Ground-state bootstrap of a soft mode with two components

On the whole of ℝ², with ħ = 1, H = ½(p_x² + p_y²) + V and
  V = −0.5(x² + y²) + 0.1(x² + y²)² − x²y² + 0.1(x² + y²)³ + 0.5(x³ − 3xy²).
Bound the ground energy E₀ on both sides.

Bounds, including derived ones, are rounded outwards (lower ones down, upper ones up). Widths and growth factors come from the printed numbers, and keep two significant digits.

Expanded, V = 0.1x⁶ + 0.3x⁴y² + 0.3x²y⁴ + 0.1y⁶ + 0.1x⁴ − 0.8x²y² + 0.1y⁴ + 0.5x³ − 1.5xy² − 0.5x² − 0.5y². The ground state is invariant under y → −y. The partial derivatives of V are
  V_x = 0.6x⁵ + 1.2x³y² + 0.6xy⁴ + 0.4x³ − 1.6xy² + 1.5x² − 1.5y² − x
  V_y = 0.6x⁴y + 1.2x²y³ + 0.6y⁵ − 1.6x²y + 0.4y³ − 3xy − y
Stationarity, ⟨[H, O]⟩ = 0, gives
  O = xp_x: ⟨p_x²⟩ = 0.6⟨x⁶⟩ + 1.2⟨x⁴y²⟩ + 0.6⟨x²y⁴⟩ + 0.4⟨x⁴⟩ − 1.6⟨x²y²⟩ + 1.5⟨x³⟩ − 1.5⟨xy²⟩ − ⟨x²⟩
  O = yp_y: ⟨p_y²⟩ = 0.6⟨x⁴y²⟩ + 1.2⟨x²y⁴⟩ + 0.6⟨y⁶⟩ − 1.6⟨x²y²⟩ + 0.4⟨y⁴⟩ − 3⟨xy²⟩ − ⟨y²⟩
  O = p_x: 0.6⟨x⁵⟩ + 1.2⟨x³y²⟩ + 0.6⟨xy⁴⟩ + 0.4⟨x³⟩ − 1.6⟨xy²⟩ + 1.5⟨x²⟩ − 1.5⟨y²⟩ − ⟨x⟩ = 0
So E₀ = ⟨ε⟩, with ε = 0.4x⁶ + 1.2x⁴y² + 1.2x²y⁴ + 0.4y⁶ + 0.3x⁴ − 2.4x²y² + 0.3y⁴ + 1.25x³ − 3.75xy² − x² − y².

Every state has ⟨O†O⟩ ≥ 0, and the ground state also has ⟨O†[H, O]⟩ ≥ 0, as O cannot lower its energy. For O = ∂_x + W, with a polynomial W, these are ⟨P⟩ ≥ 0 and ⟨N⟩ ≥ 0, where
  P = xV_x + W² − W_x, N = ½V_xx − 2WV_x + 0.5|∇W|², and likewise in the other variables.

From below:
  O = ∂_x − 0.3 + 0.2x + 0.5x² − 0.4y² + 0.3x³ + 0.3xy²: P₁ = 0.69x⁶ + 1.38x⁴y² + 0.69x²y⁴ + 0.3x⁵ + 0.06x³y² − 0.24xy⁴ + 0.77x⁴ − 1.88x²y² + 0.16y⁴ + 1.52x³ − 1.84xy² − 2.16x² − 0.06y² − 1.12x − 0.11
  O = ∂_y − 0.6xy + 0.3x²y + 0.4y³: P₂ = 0.69x⁴y² + 1.44x²y⁴ + 0.76y⁶ − 0.36x³y² − 0.48xy⁴ − 1.24x²y² + 0.4y⁴ − 3xy² − 0.3x² − 2.2y² + 0.6x
  ε − 0.5P₁ − 0.5P₂ = 0.055x⁶ + 0.165x⁴y² + 0.135x²y⁴ + 0.02y⁶ − 0.15x⁵ + 0.15x³y² + 0.36xy⁴ − 0.085x⁴ − 0.84x²y² + 0.02y⁴ + 0.49x³ − 1.33xy² + 0.23x² + 0.13y² + 0.26x + 0.055
This equals −0.56 + Σ vᵀGv, where the positive pivots of G's Gaussian elimination show that it is a sum of squares:
  v = (xy², x³, y², x², x, 1), G = [0.10948, 0.02795, 0.14112, −0.02501, −0.2278, −0.1619; 0.02795, 0.055, 0.04183, −0.075, −0.1422, 0.05196; 0.14112, 0.04183, 0.18714, −0.046695, −0.298, −0.20365; −0.02501, −0.075, −0.046695, 0.1994, 0.19304, −0.2058; −0.2278, −0.1422, −0.298, 0.19304, 0.6416, 0.13; −0.1619, 0.05196, −0.20365, −0.2058, 0.13, 0.615], pivots ≈ 0.11, 0.048, 0.0045, 0.087, 0.0033, 0.023
  v = (y³, x²y, xy, y), G = [0.02, 0.01276, 0.03888, −0.08357; 0.01276, 0.1091, 0.05818, −0.1898; 0.03888, 0.05818, 0.08859, −0.2051; −0.08357, −0.1898, −0.2051, 0.5373], pivots ≈ 0.020, 0.10, 0.0020, 4.9×10⁻⁴
Hence E₀ ≥ −0.56.

From above:
  O = ∂_x + 2.3x + 0.1y²: N₃ = −0.12x⁵y² − 0.24x³y⁴ − 0.12xy⁶ − 2.76x⁶ − 5.52x⁴y² − 2.76x²y⁴ − 0.08x³y² + 0.32xy⁴ − 0.34x⁴ + 8.86x²y² + 0.6y⁴ − 6.9x³ + 7.1xy² + 5.2x² − 0.78y² + 1.5x + 2.145
  O = ∂_y + 2.5y − 0.1xy: N₄ = 0.12x⁵y² + 0.24x³y⁴ + 0.12xy⁶ − 3x⁴y² − 6x²y⁴ − 3y⁶ − 0.32x³y² + 0.08xy⁴ + 0.3x⁴ + 9.2x²y² − 0.5y⁴ + 14.8xy² − 0.795x² + 5.605y² − 1.75x + 2.625
  −ε − 0.17N₃ − 0.17N₄ + 0.02V_x = 0.0692x⁶ + 0.2484x⁴y² + 0.2892x²y⁴ + 0.11y⁶ + 0.012x⁵ + 0.092x³y² − 0.056xy⁴ − 0.2932x⁴ − 0.6702x²y² − 0.317y⁴ − 0.069x³ − 0.005xy² + 0.28115x² + 0.14975y² + 0.0225x − 0.8109
This equals −1.03 + Σ vᵀGv:
  v = (xy², x³, y², x², x, 1), G = [0.2892, 0.1242, −0.028, 0.0668, −0.363, −0.0507; 0.1242, 0.0692, −0.0208, 0.006, −0.183, 0.0114; −0.028, −0.0208, 0.029, 0.0279, 0.0482, −0.062125; 0.0668, 0.006, 0.0279, 0.0728, −0.0459, −0.112; −0.363, −0.183, 0.0482, −0.0459, 0.50515, 0.01125; −0.0507, 0.0114, −0.062125, −0.112, 0.01125, 0.2191], pivots ≈ 0.29, 0.016, 0.021, 0.0027, 0.0025, 0.026
  v = (y³, y), G = [0.11, −0.173; −0.173, 0.274], pivots ≈ 0.11, 0.0019
Hence E₀ ≤ 1.03.

Give weight 1 to x and y and weight 3 to each momentum. Both conditions, for all O up to a total weight, and stationarity, for products of two such O, form a semidefinite program in the moments. Its least and greatest ⟨H⟩ bound E₀, and its duals are checked exactly. The width between the bounds is relative to the zero-point energy, E₀ − min V ≈ 2.62.

constraints | free moments | lower | upper | width | seconds
⟨V⟩ with position moments only | 15 | −2.4230 | none | — | 0.01
weight 3, without ⟨O†[H, O]⟩ ≥ 0 | 14 | −0.42 | none | — | 0.01
weight 3 (12 operators) | 19 | −0.42 | 0.85 | 0.48 | 0.03
weight 4 (21 operators) | 34 | 0.133 | 0.45 | 0.12 | 0.1
weight 5 (33 operators) | 52 | 0.180 | 0.39 | 0.080 | 0.3
weight 6 (51 operators) | 70 | 0.19566 | 0.255 | 0.023 | 0.9
weight 7 (75 operators) | 97 | 0.1959878 | 0.196034 | 1.8×10⁻⁵ | 3
weight 8 (105 operators) | 130 | 0.19599387 | 0.19599440 | 2.0×10⁻⁷ | 11

Trial states give E₀ ≤ 0.31 (Hartree product) and E₀ ≤ 0.19599402 (44 oscillator states a variable). The bootstrap's upper bound passes the first at weight 6.

With constraints left out at weight 7, each bound's distance from the opposite end of the best interval, [0.19599387, 0.19599402], grows by the factor in brackets:

restriction | lower | upper
momenta appear in no product | 0.181 (×2400) | 0.70 (×13000)
no O above weight 3 mixes variables | 0.179 (×2700) | 0.42 (×5600)
⟨O†[H, O]⟩ ≥ 0 only to weight 6, stationarity kept | 0.195965 (×4.7) | 0.19698 (×25)
no O of weight 7 acts on x | 0.19578 (×34) | 0.226 (×750)
no O of weight 7 acts on y | 0.19571 (×46) | 0.230 (×850)

The same constraints bound other means. The further columns are uncertified.

mean of | certified at weight 7 | a loose optimum at weight 3, without ⟨O†[H, O]⟩ ≥ 0 | Hartree product state
x | [0.25944, 0.25957] | 0.20 | 0.47
x² | [0.59524, 0.59529] | 1.07 | 0.56
y² | [0.74423, 0.74434] | 1.06 | 0.78
x²y² | [0.45963, 0.45970] | 0.91 | 0.44
x⁴ | [0.77591, 0.77599] | 1.42 | 0.67
p_x² | [0.73995, 0.74005] | 0.90 | 0.87

The covariance of x² and y² is in [0.01653, 0.01671], so they are correlated. O = y + 0.29xy − 0.08x²y − 0.12y³ has zero mean, ⟨O[H, O]⟩ ≤ 0.3541 and ⟨O²⟩ ≥ 0.6277, so E₁ − E₀ ≤ 0.565 (diagonalization gives 0.540). The harmonic approximation min V + ½Σω, with min V ≈ −2.423 and ω ≈ 3.40, 3.79, gives 1.172, which is provably too high.